Bottom of the lowest band, from local energies, in a face-centred cubic lattice with space group F432

A particle in the infinite continuum has H = −∇² + V, where

V = −20 C₁ + 2.5 C₂ − 2.5 C₃
C₁ = cos x cos y cos z
C₂ = cos(2x + 2y) + cos(2x − 2y) + cyclic
C₃ = sin 5x sin 3y sin z − sin 5x sin y sin 3z + cyclic

Lengths are in units of a/2π and energies of (2πħ/a)²/2m, for a cube of side a. Reciprocal vectors G = (h, j, l) have integer entries that are all even or all odd, and |G|² = h² + j² + l². Bound the least energy E₀, which is measured from V's mean. “+ cyclic” adds the two images, under x → y → z → x, of all the terms before it in its sum.

Bounds are rounded outwards (lower ones down, upper ones up). Percentages come from the printed numbers.

Term by term V ≥ −(20×1 + 2.5×6 + 2.5×6) = −50, and subdividing the cell proves V ≥ v = −12.1. To improve on E₀ ≥ −12.1, write H = (∇ + ∇S)†·(∇ + ∇S) + ε, with S real and periodic. Here ε = V + ∇²S − |∇S|² is the local energy of exp(−S). The first term is nonnegative and annihilates exp(−S), so min ε ≤ E₀ ≤ max ε (Barta).

Build S from C₁ and C₂. Each symmetrized wave C below has −∇²C = tC, so its coefficient in ∇Cᵢ·∇Cⱼ is that in CᵢCⱼ times (tᵢ + tⱼ − t)/2.

wave | t | size at most
C₁ | 3 | 1
C₂ | 8 | 6
C₃ | 35 | 6
C₄ = cos 2x + cos 2y + cos 2z | 4 | 3
C₅ = cos 3x cos y cos z + cyclic | 11 | 3
C₆ = cos 2x cos 2y cos 2z | 12 | 1
C₇ = cos 4x + cos 4y + cos 4z | 16 | 3
C₈ = cos 3x cos 3y cos z + cyclic | 19 | 3
C₉ = cos 4x cos 2y cos 2z + cyclic | 24 | 3
C₁₀ = cos(4x + 4y) + cos(4x − 4y) + cyclic | 32 | 6

C₁² = 1/8 + (1/8) C₄ + (1/16) C₂ + (1/8) C₆, so |∇C₁|² = 3/8 + (1/8) C₄ − (1/16) C₂ − (3/8) C₆
C₁C₂ = (3/2) C₁ + C₅ + (1/2) C₈, so ∇C₁·∇C₂ = 6 C₁ − 2 C₈
C₂² = 3 + 2 C₂ + 2 C₇ + 4 C₉ + (1/2) C₁₀, so |∇C₂|² = 24 + 8 C₂ − 16 C₉ − 4 C₁₀

For S = s₁C₁ + s₂C₂, ε has mean −0.375 s₁² − 24 s₂², and its terms include C₁ times −20 − 3 s₁ − 12 s₁s₂, C₂ times 2.5 − 8 s₂ + 0.0625 s₁² − 8 s₂² and C₃ times −2.5.

The coefficients −20/3 and 0.3125 would make ∇²S cancel those terms of V. Tuned for a term-by-term estimate, S = −C₁ + 0.25 C₂ gives
ε = −1.875 − 14 C₁ + 0.0625 C₂ − 2.5 C₃ − 0.125 C₄ + 0.375 C₆ − C₈ + C₉ + 0.25 C₁₀.
The waves add up to at most 37.625 in size, so E₀ ≥ −39.50, which is no better than v.

Tuned for the true minimum, S = −1.1 C₁ + 0.17 C₂ gives
ε = −1.14735 − 14.456 C₁ + 0.984425 C₂ − 2.5 C₃ − 0.15125 C₄ + 0.45375 C₆ − 0.748 C₈ + 0.4624 C₉ + 0.1156 C₁₀.
At (0, 0, 0), ε ≈ −9.86, and subdivision proves −10.33 ≤ ε ≤ 23.6 everywhere.

Since min ε is concave in S, it can be maximized numerically, and then proved by subdivision. The listed waves join S in order of their terms' sizes in the last ε above. The shortfall is measured from the upper end of −6.4352 ≤ E₀ ≤ −6.4351, which Ritz's method and a Schur complement give in 454 fully symmetric functions (the ground state is positive, so it has that symmetry).

waves in S | rounded coefficients of C₁, C₂ | E₀ ≥ | relative shortfall | time
C₁ and C₂ | −1.2, 0.18 | −10.33 | 61% | 1.8 s
+ C₃, C₈ | −2.1, 0.16 | −7.23 | 12% | 0.5 s
+ C₄, C₉, C₁₀ | −2.6, 0.22 | −6.84 | 6.3% | 0.6 s
+ C₅, C₆, C₇ | −2.7, 0.21 | −6.72 | 4.4% | 0.6 s

Second-order perturbation theory gives −20²×(1/8)/3 − 2.5²×3/8 − 2.5²×(3/4)/35 ≈ −19.14, which is provably too low, by about 197% of |E₀|.

Scale V by λ, and compare the first row's bound and relative shortfall with those of the Schur complement on the 15 functions of least t, which lowers λV among the rest to a floor proved afresh for each λ. Barta's bounds use the unrounded coefficients.

λ | E₀ at most | floor of λV | rounded coefficients in S | Barta | Schur
0.25 | −0.8231939 | −3.01 | −0.89, 0.077 | −2.258 (174%) | −0.8232014 (0.00091%)
1 | −6.4351 | −12.1 | −1.2, 0.18 | −10.33 (61%) | −6.4368 (0.026%)
4 | −32.78 | −48.1 | −1.2, 0.38 | −44.7 (36%) | −33.16 (1.2%)
16 | −145 | −193 | −1.3, 0.78 | −188 (30%) | −236 (63%)

Barta's bound is the higher only at λ = 16.